A moment bootstrap for the Hubbard model on the square lattice at n = 3/4

Spin-½ electrons move on an infinite two-dimensional lattice. The bond vectors, in the lattice basis, are (1,0), (0,1). Each site has four bonds.

  H = −Σ_bonds t T_ij + Σ_sites U d_i,

with T_ij = Σ_σ (c†_iσ c_jσ + h.c.), n_i = n_i↑ + n_i↓ and d_i = n_i↑ n_i↓. Here t = 1 and U = 16. There are n = 3/4 electrons per site, and e is the ground-state energy per site. Which families of operators raise the lower bound on e most?

Bounds on e are rounded outwards (lower ones down, upper ones up). Gaps and percentages come from the rounded bounds.

For any operators O_a, the matrix ⟨O_a† O_b⟩ is positive semidefinite. The expectation values (moments) of a ground state averaged over the symmetries of H obey this. So the least energy of all symmetric moments that do, and that have the given density, is a lower bound, which a sum of squares certifies. Sites are named by position, so 10 is the site at (1,0). The equation of motion
  [c↑(11), H] = −[c↑(01) + c↑(10) + c↑(12) + c↑(21)] + 16 n↓(11) c↑(11)
suggests which O to try.

Positive density matrices on single bonds, kept throughout, give e ≥ −1.8285. At that optimum the amplitudes g = ⟨c†_i↑ c_j↑⟩ around a site have Σg² = 4 × 0.3018² ≈ 0.364, above Pauli's limit ⟨n↑⟩(1 − ⟨n↑⟩) = 0.375 × 0.625 ≈ 0.234. Operators are taken from windows: those of radius 0 to 3, counted in bonds, around the sites 00 01 10 hold 3, 10, 21 and 36 sites. Taking as O every c_i and c†_i in the largest window gives −1.5192. That optimum has Σg² = 4 × 0.202² ≈ 0.163. The site is empty, spin up, spin down or doubly occupied with probabilities 0.256, 0.369, 0.369 and 0.006, for which Cauchy–Schwarz allows 0.369(√0.256 + √0.006)² ≈ 0.126, so no state has these moments. Adding b_iσ = (2n_i,−σ − 1)c_iσ gives −1.1307. With windows of radius 0, 1, 2 and 3 this bound is −1.6941, −1.1699, −1.1415 and −1.1307.

Upper bounds come from trial states. Uncorrelated sites, filled at random so as to minimize just the on-site terms, have energy 0. A Hartree–Fock state (local spins up to 0.38, a net spin of 0.38 per site) gives e ≤ −0.6563. Separate strips holding 7/8 of the bonds, in matrix-product states of bond dimension 120, give e ≤ −0.7335. A gap is the distance from a lower bound to −0.7335, relative to the energy 0.7335 gained over the uncorrelated sites.

Each round now tries every remaining family and keeps the best. One-site operators fill the window of radius 2, and the others that of radius 1, which has 12 bonds. Here a pair i, j is a bond; a triple i, j, k is any three connected sites; ñ_i = n_i − 1; S is the spin. Adjoints and all spin components are included. The 4-site ρ is the density matrix of the sites 00 01 10 11. A ground state also has ⟨[H, O]⟩ = 0, which is tried for number-conserving O of low degree whose equation needs no new moments. Trials above a size limit were skipped. Each entry is the rise of the rounded lower bound, in percent of the distance 0.3972 from −1.1307 to the upper bound, and 0 stands for anything under 0.05.
family | new moments at first | round 1 | round 2 | round 3 | round 4 | round 5
{n_i, n_i², S_i, c†_i c_j} | 132 | 0.1 | 0 | 0 | 0 | 0
{c_i c_i, c_i c_j} | 48 | 0 | 0 | 0 | 0 | 0.1
ñ_i c_j | 111 | 8.3 | 2.0 | kept | kept | kept
S_i c_j | 137 | 33.6 | kept | kept | kept | kept
c†_i c_j c_j | 111 | 1.6 | 0.7 | 0.4 | 0.8 | kept
S_i S_j | 30 | 0.2 | 0 | 0 | 0 | 0
ñ_i ñ_j | 13 | 0 | 0 | 0 | 0 | 0
ñ_i ñ_j c_k | 738 | 0 | 0 | 0 | 0.2 | not tried
4-site ρ | 162 | 12.1 | 0.1 | 0.4 | kept | kept
⟨[H, O]⟩ = 0 | 0 | no equations | no equations | no equations | no equations | 0.5
Once c†_i c_j c_j is in, the gain from ⟨[H, O]⟩ = 0 grows from 0% to 0.5%. Most of what 4-site ρ offered in round 1 is also supplied by S_i c_j. Most of what ñ_i c_j offered in round 1 is also supplied by S_i c_j.

In the ladder each row adds to those above it. The last columns are some uncertified means at one optimum. Sums and limits use their unrounded values.
added | moments | largest matrix | seconds for this solve alone | lower bound | gap | d_i | T_ij | S_i·S_j | Σg² | its Cauchy–Schwarz limit
bonds only | 10 | 4 | <0.1 | −1.8285 | 149% | 0.037 | 1.207 | −0.320 | 0.364 | 0.179
c_i | 32 | 36 | <0.1 | −1.5192 | 107% | 0.006 | 0.808 | −0.366 | 0.163 | 0.126
b_i | 76 | 72 | 0.2 | −1.1307 | 54% | 0.005 | 0.608 | −0.366 | 0.092 | 0.124
S_i c_j | 213 | 96 | 0.5 | −0.9972 | 36% | 0.008 | 0.565 | −0.114 | 0.080 | 0.132
ñ_i c_j | 364 | 120 | 1 | −0.9892 | 35% | 0.008 | 0.561 | −0.118 | 0.079 | 0.132
4-site ρ | 503 | 120 | 2 | −0.9875 | 35% | 0.009 | 0.562 | −0.118 | 0.079 | 0.132
c†_i c_j c_j | 680 | 144 | 3 | −0.9844 | 34% | 0.009 | 0.560 | −0.120 | 0.078 | 0.132
⟨[H, O]⟩ = 0 | 680 | 144 | 3 | −0.9823 | 34% | 0.010 | 0.573 | −0.119 | 0.082 | 0.136
all the others at once | 1947 | 213 | 21 | −0.9813 | 34% | 0.010 | 0.572 | −0.119 | 0.082 | 0.136
A spin with four neighbours has Σ_j S_i·S_j ≥ −1.5. In the row 'b_i', a site holds a spin with probability 0.739, which allows −1.109, yet the sum is −1.463. The later rows respect this to 0.01.

From the bound −0.9823 after round 5, leaving out c_i costs 0.1532; b_i costs 0.0994; S_i c_j costs 0.0712; ñ_i c_j costs 0.0096; c†_i c_j c_j costs 0.0052; 4-site ρ costs 0.0027; ⟨[H, O]⟩ = 0 costs 0.0021.

The gap 0.2478 of the best bound splits among the terms of H by the difference of their uncertified means:
term | coefficient per site | mean in the bound | in the best trial state | part of the gap
d_i | 16 | 0.010 | 0.008 | −0.032
T_ij | −2 | 0.572 | 0.432 | 0.280

Result: −0.9813 ≤ e ≤ −0.7335, a gap of 34%. The best mean-field energy found, −0.6563, is too high by 0.0772 to 0.3250.